Magnetization steps of spins 1/2 on a pair of 5-rings joined by one bond

All 10 sites have spin s = 1/2. H = Σ J Sᵢ·Sⱼ over 11 bonds:
J = 4 on 1–2, 1–5, 2–3, 3–4, 4–5, 6–7, 6–10, 7–8, 8–9, 9–10
J = 1 on 1–6
Bound the lowest energy E(S) of each total spin. With M the total Sᶻ, which M are provably the ground state's in H − hM?

Bounds on E(S) are rounded outwards (lower ones down, upper ones up), and the largest ε is rounded up. Gaps, steps and percentages come from the printed numbers.

The polarized state has E(5) = 10×1 + 0.25 = 10.25. A magnon Σ uᵢS⁻ᵢ lowers this by ε if εuᵢ = Σⱼ J sⱼ(uᵢ − uⱼ). Here Σⱼ J sⱼ is 4.5 on {1,6} and 4 on {2,3,4,5,7,8,9,10}, which leads to ε(ε² − 10ε + 20)³(ε³ − 11ε² + 26ε − 4) = 0. The largest ε is the top root of ε³ − 11ε² + 26ε − 4, just under 7.6842. Magnons are bosons whose hard cores and SᶻSᶻ repulsion (J > 0) only raise the energy, so E(5 − k) ≥ 10.25 − 7.6842k, and ε is the saturation field.

For S = 2, split H − 8M into solvable pieces, whose minima add up to a lower bound. S(A) sums the spins on the sites A, and a ⊗ b → c gives the sizes of two spins and of their sum. M′ is a piece's own M:
  3.4 S₁·S₂ − 3.4M′ is least at 1/2 ⊗ 1/2 → 0: 3.4×(−0.75) − 3.4×0 = −2.55; likewise S₁·S₅, S₆·S₇ and S₆·S₁₀
  0.6 S₁·S₆ − 0.6M′ is least at 1/2 ⊗ 1/2 → 0: 0.6×(−0.75) − 0.6×0 = −0.45
  4 S₂·S₃ − 4M′ is least at 1/2 ⊗ 1/2 → 0: 4×(−0.75) − 4×0 = −3; likewise S₄·S₅, S₇·S₈ and S₉·S₁₀
  4 S₃·S₄ − 4M′ is least at 1/2 ⊗ 1/2 → 0: 4×(−0.75) − 4×0 = −3; likewise S₈·S₉
  0.4 S₁·S(2,5) − 0.6M′ is least at 1/2 ⊗ 1 → 1/2: 0.4×(−1) − 0.6×(1/2) = −0.7; likewise S₆·S(7,10)
  0.2 S₁·S(2,5,6) is least at 1/2 ⊗ 3/2 → 1: 0.2×(−1.25) = −0.25; likewise S₆·S(1,7,10)
Bonds in several pieces get their full J: 3.4 + 0.4 + 0.2 = 4 on 1–2; 0.6 + 2×0.2 = 1 on 1–6 (and bonds equivalent by symmetry). The pieces' fields total 2×3.4 + 2×0.6 = 8 on 1, 6; 4 + 3.4 + 0.6 = 8 on 2, 5, 7, 10; 2×4 = 8 on 3, 4, 8, 9. The sum is −4×2.55 − 0.45 − 4×3 − 2×3 − 2×0.7 − 2×0.25 = −30.55, so at M = S, E(S) ≥ −30.55 + 8S.

A moment bound minimizes ⟨H⟩ requiring only ⟨O†O⟩ ≥ 0 for spin polynomials O of a given degree (at degree 3, scalars and vectors on connected sites), and that S² acts as S(S+1) in the moments used. From degree 2 it also uses two facts about a sector's lowest state: ⟨[H, Sᵢ·Sⱼ×Sₖ]⟩ = 0, and ⟨[O, [H, O]]⟩ ≥ 0 for O = Σ c Sᵢ·Sⱼ. At S = 2 the sizes are 12 (<0.1 s), 121 (<0.1 s) and 196 (0.1 s) moments. Certified bounds on E(S), with the pieces retuned for each S:
S | multiplets | magnons ≥ | pieces ≥ | degree 1 ≥ | degree 2 ≥ | degree 3 ≥ | trial ≤
4 | 9 | 2.565 | 1.750 | −10.243 | 2.500 | 2.565 | 2.566
3 | 35 | −5.119 | −6.550 | −16.177 | −4.895 | −4.605 | −4.488
2 | 75 | −12.803 | −14.550 | −20.618 | −11.171 | −10.744 | −10.131
1 | 90 | −20.487 | −20.250 | −23.563 | −15.191 | −15.049 | −15.037
0 | 42 | −28.171 | −20.250 | −25.021 | −15.547 | −15.385 | −15.384

Relative to the spectrum's width, about 10.25 + 15.384 = 25.634, the worst gaps to the trial energies are 50% for magnons (at S = 0), 20% for pieces (at S = 1), 50% for degree 1 (at S = 4), 4.1% for degree 2 (at S = 2) and 2.4% for degree 3 (at S = 2).

M = S is lowest wherever its trial energy − hS is below the lower bound − hS′ of every other spin S′. That proves these steps below saturation:
  M = 0 between h = 0 and −15.049 + 15.384 = 0.335
  M = 1 between h = −15.037 + 15.385 = 0.348 and −10.744 + 15.037 = 4.293
  M = 2 between h = −10.131 + 15.049 = 4.918 and −4.605 + 10.131 = 5.526
  M = 3 between h = −4.488 + 10.744 = 6.256 and 2.565 + 4.488 = 7.053
  M = 4 between h = 2.566 + 4.605 = 7.171 and 10.25 − 2.566 = 7.684
The widest of these, at 1/5 of the full M, spans 51% of the saturation field.